Bound states of a waveguide junction with three leads

· · A · · ↑
← B C D E F
· G H I · ·
J K · L M ·
· N · · ↓ ·

The lettered columns are 3, 5, 3, 4, 3 and 4 wide, and the rows, from the top, 4, 5, 5, 3 and 4 high. Each arrow continues its row or column to infinity. With hard walls, bound the eigenvalues λₙ of −∇² below the continuum.

Bounds are rounded outwards (lower ones down, upper ones up). Gaps and binding energies come from the printed numbers.

The leads are 3, 4 and 5 wide, so the continuum's edge is π²/25 = 0.3947842. Hersch's method gives each shared border its own number p, and adds p∫ψ² over that border to the energy on one side and −p∫ψ² on the other, which changes nothing in total. Each piece then separates into intervals with these Robin coefficients at their ends (∞ at walls), and λ₁ is at least the lowest piece's level. The table gives each interval's two coefficients and its ground state, with rounded constants and coordinates measured within the piece, and adds up the exact levels, each rounded down.

piece | x ends: ground state | y ends: ground state | level ≥
A | (∞, ∞): sin(πx/3) | (−0.98, ∞): sinh(0.979(4−y)) | 1.096 − 0.959 = 0.137
B | (0.51, −0.1): sin(0.135x + 0.26) | (0.05, ∞): sin(0.343(5−y)) | 0.018 + 0.117 = 0.135
C | (0.1, 0.16): cos(0.284x − 0.34) | (−0.04, 0.98): sin(0.233(5−y) + 0.23) | 0.080 + 0.054 = 0.134
D | (−0.16, 0.5): sin(0.0586(4−x) + 0.12) | (0.09, ∞): sin(0.363(5−y)) | 0.003 + 0.131 = 0.134
E | (−0.5, 0.39): cosh(0.506(3−x) + 1.0) | (∞, ∞): sin(πy/5) | −0.257 + 0.394 = 0.137
F | (−0.39, ∞): sinh(0.343(4−x)) | (∞, 0.69): sin(0.502y) | −0.118 + 0.252 = 0.134
G | (∞, 0.01): sin(0.320x) | (0.39, −0.05): sin(0.174y + 0.42) | 0.102 + 0.030 = 0.132
H | (−0.01, 0.08): cos(0.145x + 0.069) | (∞, 0.04): sin(0.338y) | 0.021 + 0.114 = 0.135
I | (−0.08, ∞): sin(0.334(4−x)) | (0.54, −0.09): sin(0.152y + 0.28) | 0.111 + 0.023 = 0.134
J | (∞, −0.98): sinh(0.974x) | (∞, ∞): sin(πy/3) | −0.950 + 1.096 = 0.146
K | (0.98, ∞): sin(0.529(5−x)) | (0.52, −0.39): sinh(0.377y + 0.92) | 0.280 − 0.143 = 0.137
L | (∞, 0.74): sin(0.613x) | (∞, −0.54): sinh(0.484y) | 0.375 − 0.235 = 0.140
M | (−0.74, ∞): sinh(0.721(3−x)) | (0.98, ∞): sin(0.816(3−y)) | −0.520 + 0.665 = 0.145
N | (∞, ∞): sin(πx/5) | (∞, −0.52): sinh(0.502y) | 0.394 − 0.252 = 0.142

The lead at B, with p = −0.51, has π²/25 − 0.51² ≥ 0.134, the lead at M, with p = −0.98, has π²/9 − 0.98² ≥ 0.136 and the lead at F, with p = −0.69, has π²/16 − 0.69² ≥ 0.140. So λ₁ ≥ 0.132.

Cutting off a lead 1.5 widths down with a Robin wall of coefficient κ leaves a tail that costs at least its threshold minus κ². So λₙ is at least the smaller of that and the cut region's n-th level, which finite elements bound by Lehmann–Goerisch. The same functions, with tails that decay at the rate κ, give upper bounds. Binding is the edge minus the upper bound.

n | widest lead's κ | lower | upper | binding/edge | gap/binding
1 | 0.499 | 0.145662 | 0.145664 | 63.1% | 0.00080%
2 | 0.3023 | 0.303348 | 0.303355 | 23.2% | 0.0077%
3 | 0.162 | 0.368517 | 0.368531 | 6.65% | 0.053%

Neumann cuts at the arrows' tails (Robin ones in narrower leads) leave level 4 at or above 0.4242, so exactly three levels lie below the edge. The maps give the trial probabilities in percent (uncertified), with the sign of ψ, or ± where both signs matter.

n = 1, with under 1% in the leads:
 ·  · <1  ·  ·  ·
 · 18 22 11 <1 <1
 · 18 20 10  ·  ·
<1  1  · <1 <1  ·
 · <1  ·  ·  ·  ·

n = 2, with 3% in the leads:
  ·   ·  <1   ·   ·   ·
  · −19  +5 +25  +4  +1
  · −23  ±3 +13   ·   ·
 <1  −3   ·  <1  <1   ·
  ·  −1   ·   ·   ·   ·

n = 3, with 10% in the leads:
  ·   ·  <1   ·   ·   ·
  · +24  +9  +2  <1  <1
  · −19 −11  −7   ·   ·
 <1 −14   ·  −1  <1   ·
  ·  −3   ·   ·   ·   ·